Ising model on the square-kagome lattice, with J₁, J₂, W and h

The infinite square-kagome lattice has sites (−1,−1), (1,−1), (−1,1), (1,1) of type A and (3,0), (0,3) of type B, repeated with periods (6,0) and (0,6), with metric R² = x² + y². Each site has a spin σ = ±1, and H = Σ J σᵢσⱼ + Σ W σᵢσⱼσₖ − Σ h σᵢ, counting each pair once, with couplings labelled by symmetry class. W acts on every image of the right triangle (1,−1), (−1,1), (1,1) (2/3 per site).

class | R² | example | pairs per site
1 | 4 | (−1,1) to (1,1), A–A | 2/3
2 | 5 | (1,1) to (3,0), A–B | 4/3

Bound the ground-state energy per site, E₀, for (J₁, J₂, W, h) = (12, 13, 5, 21), (3, −1, 1, 2) and (−3, 1, 2, 3).

With spatial averages M = ⟨σ⟩, C = ⟨σᵢσⱼ⟩ and T = ⟨σᵢσⱼσₖ⟩, the energy per site is E = (2/3)J₁C₁ + (4/3)J₂C₂ + (2/3)WT − (2/3)hM_A − (1/3)hM_B. An inequality that holds in every state of a small cluster can be averaged over all the cluster's symmetry images. That makes it a linear constraint on these moments in any configuration, periodic or not. Below, a, b, c, … are the values on a cluster's sites, in order, and brackets give the classes of their pairs. Each step adds a constraint that the last optimum violates, and minimizes E again. The steps were picked from a wider search, with the final certificate known.

For (12, 13, 5, 21), E = −14M_A − 7M_B + 8C₁ + (52/3)C₂ + (10/3)T. Term by term, E ≥ −149/3 at the moments (M_A, M_B, C₁, C₂, T) = (1, 1, −1, −1, −1).
On the pair a (−1,1), b (1,1) [types AA; in class 1], L₁ = ⟨(1−a)(1−b)⟩ = 1 − 2M_A + C₁ ≥ 0. It was −2 at the last optimum; now linear programming gives E ≥ −107/3 at (0, 1, −1, −1, −1).
On (3,0), (1,1) [types BA; in class 2], L₂ = ⟨(1−a)(1−b)⟩ = 1 − M_A − M_B + C₂ ≥ 0. It was −1; now E ≥ −86/3 at (0, 0, −1, −1, −1).
On the triangle a (1,−1), b (3,0), c (1,1) [types ABA; ac in class 1; ab, bc in 2], ⟨(a+b+c)²⟩ = 3 + 2C₁ + 4C₂ ≥ 1, as the sum is odd, so L₃ = 1 + C₁ + 2C₂ ≥ 0. It was −2; now E ≥ −59/3 at (1, −1, 1, −1, −1).
On (1,−1), (−1,1), (1,1) [types AAA], add these lines, whose means follow the arrows:
  −(a + b) → −2M_A
  −(ac + bc) → −2C₁
  2abc → 2T
Over 2³ states the least sum is −2, so L₄ = 1 − M_A − C₁ + T ≥ 0. It was −2; now E ≥ −169/9 at (1/3, 1/3, −1/3, −1/3, −1).
On the square a (−1,−1), b (1,−1), c (−1,1), d (1,1) [types AAAA], add:
  ab + ac + bd + cd → 4C₁
  2(abc + abd + acd + bcd) → 8T
Over 2⁴ states the least sum is −4, so L₅ = 1 + C₁ + 2T ≥ 0. It was −4/3; now E ≥ −52/3 at (1/2, 0, 0, −1/2, −1/2).
The certificate is E + 52/3 = (35/12)L₁ + 7L₂ + (31/6)L₃ + (7/6)L₄ + (13/12)L₅, in which no term is negative. From above, a search of periodic cells suggests σ = −1 only where x + y ≡ 2, 4, 9 mod 12 (12-site cell). Per cell 4 of 8 and 12 of 16 pairs are antiparallel, which matches the optimum, so E₀ = −52/3.
Relative to the ordering energy (a uniformly random configuration’s energy minus this one’s), 52/3, the gap went 187%, 106%, 65%, 13%, 8.3%, 0, and dropping one constraint reopens it to 27% (L₁), 56% (L₂), 46% (L₃), 13% (L₄) or 8.3% (L₅). For general couplings the multipliers are (2J₁ − 2J₂ − W + 2h)/12 on L₁, h/3 on L₂, (4J₂ − h)/6 on L₃, (2J₂ + W − 2J₁)/6 on L₄ and (2J₁ − 2J₂ + 3W)/12 on L₅. Varying h alone, the proof holds for 7/2 ≤ h ≤ 52. Below 7/2 the structure is beaten by σ = −1 on type A and σ = +1 on type B, with moments (−1, 1, 1, −1, −1). Above 52 it is beaten by σ = −1 only where x − y ≡ 1 mod 3 (6-site cell), with moments (1/2, 1, 0, 1/2, −1/2).

For (3, −1, 1, 2), E = −(4/3)M_A − (2/3)M_B + 2C₁ − (4/3)C₂ + (2/3)T. With L₁ to L₅, E ≥ −4 at (0, 1, −1, 1, 0).
On the sites of L₂, L₆ = ⟨(1−a)(1+b)⟩ = 1 + M_A − M_B − C₂ ≥ 0. It was −1; now E ≥ −10/3 at (0, 0, −1, 1, 0).
On the sites of L₃, (a−b+c)² ≥ 1 gives L₇ = 1 + C₁ − 2C₂ ≥ 0. It was −2; now E ≥ −8/3 at (0, 1, −1, 0, 0).
The certificate is E + 8/3 = (2/3)L₁ + (1/3)L₅ + (2/3)L₇ + (2/3)(1 − M_B) + (1/3)(1 + C₁). Take σ = −1 only where x − y ≡ 1, 2 mod 3 (6-site cell). Per cell 4 of 4 and 4 of 8 pairs are antiparallel, which matches the optimum, so E₀ = −8/3.
Relative to the ordering energy, 8/3, the gap went 50%, 25%, 0, and dropping one constraint reopens it to 25% (L₁), 25% (L₅) or 25% (L₇). As M_A = −(1/2)L₁ + (1/2)(1 + C₁), any configuration within ε of E₀ has −(3/4)ε ≤ M_A ≤ (3/2)ε.

For (−3, 1, 2, 3), E = −2M_A − M_B − 2C₁ + (4/3)C₂ + (4/3)T. With L₁ to L₇, E ≥ −11/3 at (−1, 1, 1, −1, −1).
The certificate is E + 11/3 = L₂ + L₄ + (1 − C₁) + (1/3)(1 + C₂) + (1/3)(1 + T). Take σ = −1 on type A and σ = +1 on type B. Per cell 0 of 4 and 8 of 8 pairs are antiparallel, which matches the optimum, so E₀ = −11/3.
Relative to the ordering energy, 11/3, dropping one constraint reopens the gap to 36% (L₂) or 55% (L₄). For general couplings the multipliers are h/3 on L₂, h/3 on L₄, (−2J₁ − h)/3 on (1 − C₁), (4J₂ − h)/3 on (1 + C₂) and (2W − h)/3 on (1 + T). Varying h alone, the proof holds for 0 ≤ h ≤ 4. Above 4 the structure is beaten by σ = +1 everywhere, with moments (1, 1, 1, 1, 1).

The searches whose results were kept took 0.4 s.